Random springs in a harmonic zigzag chain: the zero-point energy

Atoms of mass 1 on the infinite zigzag chain (short bonds join i to i + 1, and long bonds i to i + 2) have one displacement x each. A site has 2 short bonds and 2 long bonds. A bond costs ½K(x_i − x_j)², with K = 4 (short) and 1 (long), and each site has a tether 2x². Independently, with probability 1/2, each bond has its stiffness multiplied by 1/9.
Bound the quantum ground-state energy per atom, e, with ħ = 1.

Bounds and ranges, including those in percent, are rounded outwards (lower ends down, upper ends up). Gaps and other percentages come from the printed bounds.

Let ξ = 1 or 1/9 be the factor on a bond's stiffness, so that ξ_k = ⟨ξᵏ⟩ = 5/9, 41/81, 365/729, 3281/6561. With D the force-constant matrix in mass-weighted coordinates, e = ½ tr √D per atom. This is 1.819990 to 1.819991 if every ξ = 1, and 1.128027 to 1.128028 if every ξ = 1/9. It is jointly concave in the ξ's and, as a trace norm, jointly convex in their square roots. By Jensen's inequality, the uniform crystal with ξ = 5/9 gives e ≤ 1.5197, and that with ξ = 4/9 = ⟨√ξ⟩² gives e ≥ 1.4334. Raising one ξ lowers D^(−1/2), and with it the slope of e in any other, so e is also concave in the probability. Two pure domains thus give e ≥ 1/2 × 1.819990 + 1/2 × 1.128027 ≥ 1.4740.

At most μ₀ = 1 mode per atom can have ω > 0. The moments μ_k = tr Dᵏ per atom are sums over closed walks on the springs. Staying on one has the weight K(1/m_i + 1/m_j), and stepping to another at the same atom ±K/m (a tether is a spring with one end fixed). Using one bond j times brings a factor ξ_j:
μ₁ = 4 + 10ξ₁ = 86/9
μ₂ = 16 + 80ξ₁ + 68ξ₂ + 66ξ₁² = 9334/81
μ₃ = 64 + 480ξ₁ + 816ξ₂ + 792ξ₁² + 520ξ₃ + 1260ξ₁ξ₂ + 144ξ₁³ = 1186460/729
μ₄ = 256 + 2560ξ₁ + 6528ξ₂ + 6336ξ₁² + 8320ξ₃ + 20160ξ₁ξ₂ + 2304ξ₁³ + 4112ξ₄ + 12576ξ₁ξ₃ + 5778ξ₂² + 7044ξ₁²ξ₂ − 1024ξ₁⁴ = 18374966/729

Now 2e sums ω over the modes, and μ_k sums ω²ᵏ. By Hölder's inequality, e ≤ ½√(μ₀μ₁) ≤ 1.5457 and e ≥ ½√(μ₁³/μ₂) ≥ 1.3758. Polynomials that are nonnegative for ω ≥ 0 and have no odd power beyond ω, summed over the modes, do better:
(ω − 3)²(ω − 4)²(ω² + 14ω + 61) = ω⁶ − 62ω⁴ + 2245ω² − 8232ω + 8784 ≥ 0, so 16464e ≤ 8784μ₀ + 2245μ₁ − 62μ₂ + μ₃, or e ≤ 1.5015.
ω(ω − 3)²(ω − 4)²(61ω³ + 854ω² + 4309ω + 8232) = 61ω⁸ − 3194ω⁶ + 64621ω⁴ − 762480ω² + 1185408ω ≥ 0, so 2370816e ≥ 762480μ₁ − 64621μ₂ + 3194μ₃ − 61μ₄, or e ≥ 1.4763.

Such polynomials with n double roots need the moments up to μ_2n, and the best roots are Gauss nodes. The moments are exact, from an expansion in the fluctuations of ξ with the listed number of terms.
n | μ_2n/μ_(2n−1) | terms | e ≥ | e ≤ | gap/upper bound | seconds from n − 1 to n
2 | 15.5 | 91 | 1.4827 | 1.4983 | 1.0% | 0.003
3 | 16.9 | 559 | 1.49441 | 1.49631 | 0.13% | 0.005
4 | 17.6 | 3042 | 1.495875 | 1.496125 | 0.017% | 0.01
5 | 18.0 | 15360 | 1.496078 | 1.496111 | 0.0022% | 0.07
6 | 18.3 | 74503 | 1.496104 | 1.496109 | 0.00033% | 0.4
In all, 1.496104 ≤ e ≤ 1.496109.

The random mixture lies 1.498% to 1.500% above two pure domains. At other probabilities, with n = 7:
probability | μ₁ | μ₂ | e ≥ | e ≤ | excess over domains
0.1 | 118/9 | 204.96 | 1.758499 | 1.758500 | 0.440% to 0.441%
0.25 | 106/9 | 13718/81 | 1.663266 | 1.663267 | 0.987% to 0.988%
0.75 | 22/3 | 1826/27 | 1.317824 | 1.317825 | 1.291% to 1.292%
0.9 | 6 | 9494/225 | 1.205337 | 1.205338 | 0.677% to 0.678%